Uncertainty principles compared for a quartic-plus-sextic potential in three dimensions

(a) A particle in three dimensions has H = −∇² + V with V = r⁶/4 + 9r⁴ (ħ²/2m = 1). E₀ is its lowest energy with angular momentum ℓ = 3. Find which inequalities for the kinetic energy T bound E₀, and how well.
(b) As in (a), with V = 9r⁶ + 9r⁴.

Bounds are rounded outwards (lower ones down, upper ones up). Gaps and percentages come from the rounded numbers as printed.

(a) Writing ψ = r³Yf(r), with Y a spherical harmonic, makes f a radial function in 9 dimensions, with ∇²f = f″ + 8f′/r and weight r⁸.

The radial field r^q has divergence (q + 8)r^(q − 1), so Cauchy–Schwarz gives 4T⟨r^(2q)⟩ ≥ (q + 8)²⟨r^(q − 1)⟩². The power means ⟨r^k⟩^(1/k) grow with k.

Hardy, q = −1. T ≥ (49/4)⟨1/r²⟩, so H ≥ U = r⁶/4 + 9r⁴ + 49/(4r²), and
  r²(U − 21) = r⁸/4 + 9r⁶ − 21r² + 49/4 = (r² − 7/8)²(r⁴/4 + 151r²/16 + 68543/4352) + (625/1088)(r² − 231/400)² ≥ 0
gives E₀ ≥ 21.

Coulomb, q = 0. With s = 1/⟨1/r⟩, T ≥ 16/s², while ⟨r⁶⟩ ≥ s⁶ and ⟨r⁴⟩ ≥ s⁴. So ⟨H⟩ ≥ F = s⁶/4 + 9s⁴ + 16/s², and
  s²(F − 25) = s⁸/4 + 9s⁶ − 25s² + 16 = (s² − 1)²(s⁴/4 + 19s²/2 + 39/4) + 9(s² − 5/6)² ≥ 0
gives E₀ ≥ 25.

Heisenberg, q = 1. With s = √⟨r²⟩, T ≥ 81/(4s²), while ⟨r⁶⟩ ≥ s⁶ and ⟨r⁴⟩ ≥ s⁴. So ⟨H⟩ ≥ F = s⁶/4 + 9s⁴ + 81/(4s²), and
  s²(F − 147/5) = s⁸/4 + 9s⁶ − 147s²/5 + 81/4 = (s² − 1)²(s⁴/4 + 19s²/2 + 277/20) + (49/10)(s² − 8/7)² ≥ 0
gives E₀ ≥ 147/5 = 29.4.

Upper bound. The mean energy of any trial state is at least E₀. The state f = e^(−ar²/2) has ⟨rⁿ⁺²⟩/⟨rⁿ⟩ = (n + 9)/(2a), and kinetic energy 9a/2. So ⟨H⟩ = 9a/2 + 1287/(32a³) + 891/(4a²), which has a minimum near a = 4.71, and a = 9/2 gives E₀ ≤ 81/4 + 143/324 + 11 = 2567/81 < 31.692.

A more flexible state does better. Take f = (1 + 2r²)φ with φ = e^(−3r²), so that f′/φ = −12r³ − 2r. Averaging over the normalized φ², ⟨rⁿ⁺²⟩/⟨rⁿ⟩ = (n + 9)/12, so ⟨r²⟩ = 3/4, ⟨r⁴⟩ = 11/16, ⟨r⁶⟩ = 143/192, ⟨r⁸⟩ = 715/768 and ⟨r¹⁰⟩ = 12155/9216. Then
  norm = ⟨4r⁴ + 4r² + 1⟩ = 11/4 + 3 + 1 = 27/4
  kinetic = ⟨144r⁶ + 48r⁴ + 4r²⟩ = 429/4 + 33 + 3 = 573/4
  potential = ⟨r¹⁰ + 37r⁸ + 145r⁶/4 + 9r⁴⟩ = 12155/9216 + 26455/768 + 20735/768 + 99/16 = 635459/9216
and E₀ ≤ (573/4 + 635459/9216)/(27/4) < 31.438.

So 29.400 ≤ E₀ ≤ 31.438, a gap of 6.5% of the height above the bottom of the well. Numerically (uncertified) E₀ ≈ 31.4163. On the same scale the lower bounds 21.000, 25.000 and 29.400 miss it by 33%, 20% and 6.4%, and the upper bounds 31.692 and 31.438 by 0.88% and 0.069%.

(b) Hardy, q = −1. T ≥ (49/4)⟨1/r²⟩, so H ≥ U = 9r⁶ + 9r⁴ + 49/(4r²), and
  r²(U − 74/3) = 9r⁸ + 9r⁶ − 74r²/3 + 49/4 = (r² − 2/3)²(9r⁴ + 21r² + 20) + 4(r² − 11/12)² ≥ 0
gives E₀ ≥ 74/3 > 24.6.

Coulomb, q = 0. With s = 1/⟨1/r⟩, T ≥ 16/s², while ⟨r⁶⟩ ≥ s⁶ and ⟨r⁴⟩ ≥ s⁴. So ⟨H⟩ ≥ F = 9s⁶ + 9s⁴ + 16/s², and
  s²(F − 30) = 9s⁸ + 9s⁶ − 30s² + 16 = (s² − 3/4)²(9s⁴ + 45s²/2 + 455/16) + s⁴/4 + 1/256 ≥ 0
gives E₀ ≥ 30.

Heisenberg, q = 1. With s = √⟨r²⟩, T ≥ 81/(4s²), while ⟨r⁶⟩ ≥ s⁶ and ⟨r⁴⟩ ≥ s⁴. So ⟨H⟩ ≥ F = 9s⁶ + 9s⁴ + 81/(4s²), and
  s²(F − 285/8) = 9s⁸ + 9s⁶ − 285s²/8 + 81/4 = (s² − 4/5)²(9s⁴ + 117s²/5 + 2025/64) + 63s⁴/1600 + 3s²/125 ≥ 0
gives E₀ ≥ 285/8 > 35.6.

Upper bound. The state f = e^(−ar²/2) has ⟨rⁿ⁺²⟩/⟨rⁿ⟩ = (n + 9)/(2a), and kinetic energy 9a/2. So ⟨H⟩ = 9a/2 + 11583/(8a³) + 891/(4a²), which has a minimum near a = 6.32, and a = 6 gives E₀ ≤ 27 + 429/64 + 99/16 = 2553/64 < 39.9.

So 35.6 ≤ E₀ ≤ 39.9, a gap of 11% of the height above the bottom of the well. Numerically (uncertified) E₀ ≈ 39.20. On the same scale the lower bounds 24.6, 30.0 and 35.6 miss it by 37%, 23% and 9.2%, and the upper by 1.8%.